Lower bounds from smaller clusters, for t μ⁺ p̄ p̄

Four point charges move in continuous three-dimensional space, with H = Σ pᵢ²/2mᵢ + Σᵢ<ⱼ qᵢqⱼ/rᵢⱼ and ħ = 1. Particles 1 to 4 are t, p̄, p̄, μ⁺, with charges +1, −1, −1, +1 and masses 26.58, 8.88, 8.88, 1 in muon masses, so that energies are in muonic hartree. Only Coulomb forces act, and nothing decays. E is the bottom of the spectrum, at zero total momentum, with identical particles symmetric in space. Labels such as 12 name groups of particles. Bound E by splitting H.

Bounds are rounded outwards (lower ones down, upper ones up). Gaps, and percentages of them, come from the printed numbers.

If H is split into pieces, E is at least the sum of their ground energies. An attraction −g/r with kinetic energy νk²/2, where the momentum k is conjugate to the separation, has the ground energy −g²/(2ν). An isolated pair has ν = 1/mᵢ + 1/mⱼ:
attracting pairs | g | ν | energy alone
12, 13 | 1 | 1/26.58 + 1/8.88 | −3.328
24, 34 | 1 | 1/8.88 + 1 | −0.4494

Drop the repulsions (14, 23) and divide each particle's kinetic energy equally among its attractions. Rounded down, the pairs get ν₁₂ = ν₁₃ = 0.07511; ν₂₄ = ν₃₄ = 0.5563, so E ≥ −½[2 × 1/0.07511 + 2 × 1/0.5563] ≥ −15.112. Better, particle 1 gives 0.5 to 12 and 0.5 to 13; 2 gives all to 12; 3 gives all to 13; 4 gives 0.5 to 24 and 0.5 to 34. Then ν₁₂ = ν₁₃ = 0.1314; ν₂₄ = ν₃₄ = 0.5, and E ≥ −½[2 × 1/0.1314 + 2 × 1/0.5] ≥ −9.611.

At zero total momentum p₁ can be eliminated, and any combination Σcₙpₙ with cⱼ − cᵢ = 1 (and c₁ = 0) is conjugate to the separation of i and j. A semidefinite program picks
k₁₂ = p₂ + 0.131p₃ + 0.332p₄, ν₁₂ = 0.1463
k₁₃ = 0.131p₂ + p₃ + 0.332p₄, ν₁₃ = 0.1463
k₂₄ = −0.047p₂ + 0.014p₃ + 0.953p₄, ν₂₄ = 0.553
k₃₄ = 0.014p₂ − 0.047p₃ + 0.953p₄, ν₃₄ = 0.553
To three decimals, Σνk² is 0.15p₂² + 0.15p₃² + 1.037p₄² + 0.075p₂·p₃ + 0.075p₂·p₄ + 0.075p₃·p₄, and twice the kinetic energy is 0.15p₂² + 0.15p₃² + 1.038p₄² + 0.075p₂·p₃ + 0.075p₂·p₄ + 0.075p₃·p₄. Unrounded, the latter minus the former is positive semidefinite. So E ≥ −½[2 × 1/0.1463 + 2 × 1/0.553] ≥ −8.644.

A triple can also keep part of a repulsion. Each takes a positive part of the kinetic form, which fixes its three ν (rounded here, with their shares of the isolated values; the rest of each is spent in triples that lack that pair). Its energy is at least inf (hφ)/φ for its Hamiltonian h and any φ > 0 (Barta). Here log φ is a polynomial of 255 terms in compactified distances, and Bernstein expansions verify the infimum. With optimized shares:
123: potential −0.83/r₁₂ − 0.83/r₁₃ + 0.9/r₂₃, with ν₁₂ = 0.1206 (80%), ν₁₃ = 0.1206 (80%), ν₂₃ = 0.1565 (69%). Its pair 12 alone would have −2.856, and the triple is above −2.8883.
124 (and likewise 134): potential −0.17/r₁₂ − 0.67/r₂₄ + 0.5/r₁₄, with ν₁₂ = 0.02934 (20%), ν₂₄ = 0.40257 (36%), ν₁₄ = 0.24885 (24%). Its pair 24 alone would have −0.5575, and the triple is above −0.5689.
234: potential −0.33/r₂₄ − 0.33/r₃₄ + 0.1/r₂₃, with ν₂₄ = 0.4379 (39%), ν₃₄ = 0.4379 (39%), ν₂₃ < 0.0001. Its pair 24 alone would have −0.1243, and the triple is above −0.2938.
So E ≥ −2.8883 − 2 × 0.5689 − 0.2938 ≥ −4.320.

Alternatively, keep all six forces. At each distance R of its nuclei, a hydrogen molecule's electrons lie above the clamped curve W(R), which includes 1/R and is bounded below separately. Let −ε(s) be the resulting lower bound on the nuclear motion sk²/2 + W, so that ε(0) = 1.1746. Let 2 and 3 play the molecule's electrons, with an inverse mass of at least a = 0.1126, and keep only the relative motion of 1 and 4, whose inverse masses, rounded down, add up to ν = 1.03762. Scaling gives s = ν/a ≥ 9.2, and E ≥ −ε/a = −1.0118/0.1126 ≥ −8.986. Better, give a share θ of the whole potential to this molecule, with a = 0.1118, and the rest to a second, of opposite charges, in which 1 and 4 play the electrons, with inverse mass b = 0.03762. What is left lets the nuclei vibrate with s = (1.03762 − 2b)/a ≥ 8.6 and (0.2252 − 2a)/b ≥ 0.042. So E ≥ −1.0118θ²/a − 1.1168(1 − θ)²/b, whose maximum, near θ = 0.766, is at least −6.936. The value ε = 1.0118 isn't set by the well, but is all that is proved about W beyond R = 170.

From above, 200 correlated Gaussians give E ≤ −3.937, in ball arithmetic. Relative to that energy:
pieces | E ≥ | gap | seconds
pairs, equal shares | −15.112 | 284% | –
pairs, tuned shares | −9.611 | 144% | –
pairs, mixed momenta | −8.644 | 120% | 0.04
triples | −4.320 | 9.7% | 100
one hydrogen molecule | −8.986 | 128% | –
two hydrogen molecules | −6.936 | 76% | –
Thus −4.320 ≤ E ≤ −3.937, from the row for triples. Triples close 92% of the gap that pairs leave.

The rest is uncertified. The triples' own trial energies add up to −4.258, so up to about 16% of their gap comes from bounding them, and the rest from the splitting. With the repulsions dropped, the best triples would give about −8.53. In the Gaussian state the repulsion is 0.824 (14) and 2.04 (23), or 61% of the pairs' gap of 4.707. Each triple's mean in that state exceeds its bound. The last column is the loss, relative to |E|, of the best splitting without that triple and its copies.
triple | mean | excess, over all copies | loss without it
123 | −2.8305 | 0.0578 | 67%
124 (×2) | −0.4619 | 0.2140 | 22%
234 | −0.1827 | 0.1111 | 3.7%

The relaxations' optimal ⟨1/r⟩, beside the Gaussian state's:
pairs | coupling | pairs' optimum | triples' optimum | Gaussians
12, 13 | −1 | 6.84 | 4.0 | 4.51
14 | +1 | dropped | 0.47 | 0.824
23 | +1 | dropped | 0.97 | 2.04
24, 34 | −1 | 1.81 | 1.0 | 0.859